Confining the equilibrium size of ¹A₁ in two electrons on four charges 3/4 (cis chain)

Two electrons move in the continuum around fixed point charges: X(1), X(2), X(3) and X(4) form a chain with bonds R, bond angles of 120° and a dihedral angle of 0°. In atomic units Ĥ = h₁ + h₂ + 1/r₁₂ + C/R, with h = −∇²/2 − (3/4)/r_X(1) − (3/4)/r_X(2) − (3/4)/r_X(3) − (3/4)/r_X(4). Here C/R is the centres' exact repulsion, so C is 3·(9/16)/1 + 2·(9/16)/1.732 + (9/16)/2 ≈ 2.618. The point group is C2v, with X(1) at (0, −1.00, 0.43)R, X(2) at (0, −0.50, −0.43)R, X(3) at (0, 0.50, −0.43)R and X(4) at (0, 1.00, 0.43)R. E(R) is the lowest level in ¹A₁ (totally symmetric). Where is its minimum, with the shape held fixed?

Bounds are rounded outwards (lower ones down, upper ones up), C is rounded down in the bound for small R, and each chord's constant term comes from its rounded slope. Gaps and percentages come from the printed numbers, and the gaps are rounded up.

At each size, h is replaced by certified lower bounds on its levels, and 1/r₁₂ by the smaller (Q r₁₂ Q)⁻¹ on a set Q of orbital pairs. That is Bazley's lower bound on E, and it also gives a ρ below the next level. A normalized ψ of K correlated Gaussians gives the upper bound λ, with residual r = (Ĥ − λ)ψ. For a shift c that makes Ĥ + c positive, (Ĥ − E)(Ĥ − ρ)/(Ĥ + c) ≥ 0. This weighted form of Temple's inequality puts E within the gap μ(ρ + c)/(ρ − λ) of λ, for a certified μ ≥ ⟨r|(Ĥ + c)⁻¹|r⟩, rounded up far enough to cover the rounding of λ. An uncertified scan with a small basis locates the well and guides the choice of sizes. At R = 1.72, where ρ = −0.392 and c = 2.408:

K | λ | weighted gap
8 | −0.8594 | 0.0154·2.016/0.4674 ≤ 0.0665
16 | −0.8643 | 0.00389·2.016/0.4723 ≤ 0.0167
32 | −0.86559 | 0.000784·2.016/0.47359 ≤ 0.00334
64 | −0.865845 | 0.000117·2.016/0.473845 ≤ 0.000498
128 | −0.8658808 | 1.39×10⁻⁵·2.016/0.4738808 ≤ 0.0000592
256 | −0.86588504 | 1.68×10⁻⁶·2.016/0.47388504 ≤ 0.00000715

The well's lowest upper bound is U = −0.86588504, at R = 1.72. Other sizes, each with its own c, can do with fewer Gaussians where they lie well above that:

R | Bazley | ρ | K | λ | weighted gap | best lower bound L | seconds
0.6 | 0.0142 | 1.229 | 8 | 0.0640 | 0.0120·5.266/1.1650 ≤ 0.0543 | 0.0142 | 6.8
1.25 | −0.8372 | −0.153 | 32 | −0.81539 | 0.000633·2.853/0.66239 ≤ 0.00273 | −0.81812 | 8.4
1.59 | −0.8812 | −0.347 | 128 | −0.8634158 | 1.27×10⁻⁵·2.387/0.5164158 ≤ 0.0000588 | −0.8634746 | 22
1.685 | −0.8818 | −0.381 | 256 | −0.86574415 | 1.52×10⁻⁶·2.306/0.48474415 ≤ 0.00000724 | −0.86575139 | 70
1.707 | −0.8817 | −0.389 | 256 | −0.86587250 | 1.50×10⁻⁶·2.278/0.47687250 ≤ 0.00000717 | −0.86587967 | 75
1.72 | −0.8817 | −0.392 | 256 | −0.86588504 | 1.68×10⁻⁶·2.016/0.47388504 ≤ 0.00000715 | −0.86589219 | 75
1.728 | −0.8814 | −0.394 | 256 | −0.86587034 | 1.77×10⁻⁶·2.271/0.47187034 ≤ 0.00000852 | −0.86587886 | 74
1.752 | −0.8811 | −0.402 | 256 | −0.86572894 | 1.71×10⁻⁶·1.994/0.46372894 ≤ 0.00000736 | −0.86573630 | 64
1.85 | −0.8776 | −0.428 | 128 | −0.8638124 | 1.51×10⁻⁵·1.927/0.4358124 ≤ 0.0000668 | −0.8638792 | 20
2.3 | −0.8469 | −0.508 | 64 | −0.838938 | 0.000140·1.684/0.330938 ≤ 0.000713 | −0.839651 | 9.1
4.5 | −0.7110 | −0.608 | 16 | −0.6937 | 0.00535·1.461/0.0857 ≤ 0.0913 | −0.7110 | 5.2
9.5 | −0.6015 | −0.593 | 8 | −0.589 | no bound | −0.6015 | 13
20 | −0.5776 | −0.577 | 8 | −0.5748 | no bound | −0.5776 | 14

Scaling lengths by R turns R²Ĥ into a kinetic energy plus R times a fixed potential, so R²E is concave and lies above its chords. Between sizes a and b, R²(E − U) is therefore at least its own chord less |U|(R − a)(b − R). Give each size with L > U the reach w = R√((L − U)/|U|), rounded down. By Cauchy–Schwarz, E stays above U between two sizes whose reaches add up to more than the step between them:

R | L − U | w | w + next w, against the step
0.6 | 0.88008504 | 0.604 | 0.897 > 0.65
1.25 | 0.04776504 | 0.293 | 0.3768 > 0.34
1.59 | 0.00241044 | 0.0838 | 0.1047 > 0.095
1.685 | 0.00013365 | 0.0209 | 0.02515 > 0.022
1.707 | 0.00000537 | 0.00425 | —
1.72 | −0.00000715 | no reach | —
1.728 | 0.00000618 | 0.00461 | 0.02751 > 0.024
1.752 | 0.00014874 | 0.0229 | 0.1119 > 0.098
1.85 | 0.00200584 | 0.089 | 0.489 > 0.45
2.3 | 0.02623404 | 0.4 | 2.3 > 2.2
4.5 | 0.15488504 | 1.9 | 7.14 > 5
9.5 | 0.26438504 | 5.24 | 16.74 > 10.5
20 | 0.28828504 | 11.5 | —

For small R, uniting the centres and dropping the electrons' repulsion (1s², charge 3) gives E ≥ −9 + 2.6182/R, which is at least −0.28 up to R = 0.3. Its reach there is 0.246, and 0.85 > 0.3 joins it to R = 0.6. For large R, the lowest level of h is above −0.3781 at R = 20 and never falls on stretching (Lieb and Simon), so from there on E ≥ −0.7562 > U. Over all R, then, E is lowest between R = 1.707 and 1.728 (±0.61%). The chords there, rounded down to R²E ≥ 2.54712088 − 2.97021880R and 2.56501245 − 2.98062088R, keep E above −0.8658992 and −0.8658926, so that minimum is in [−0.8658992, −0.86588504]. The minimum is between 0.30338504 and 0.3033992 below separated centres with one 1s electron on a charge 3/4 and one 1s electron on another charge 3/4 (−9/32 − 9/32 = −0.5625), a depth known to ±0.0023%. Other ways of breaking up, or of changing shape, may lie lower. Bazley's bounds alone first exceed U at R = 1.25 and 2.3, going outwards.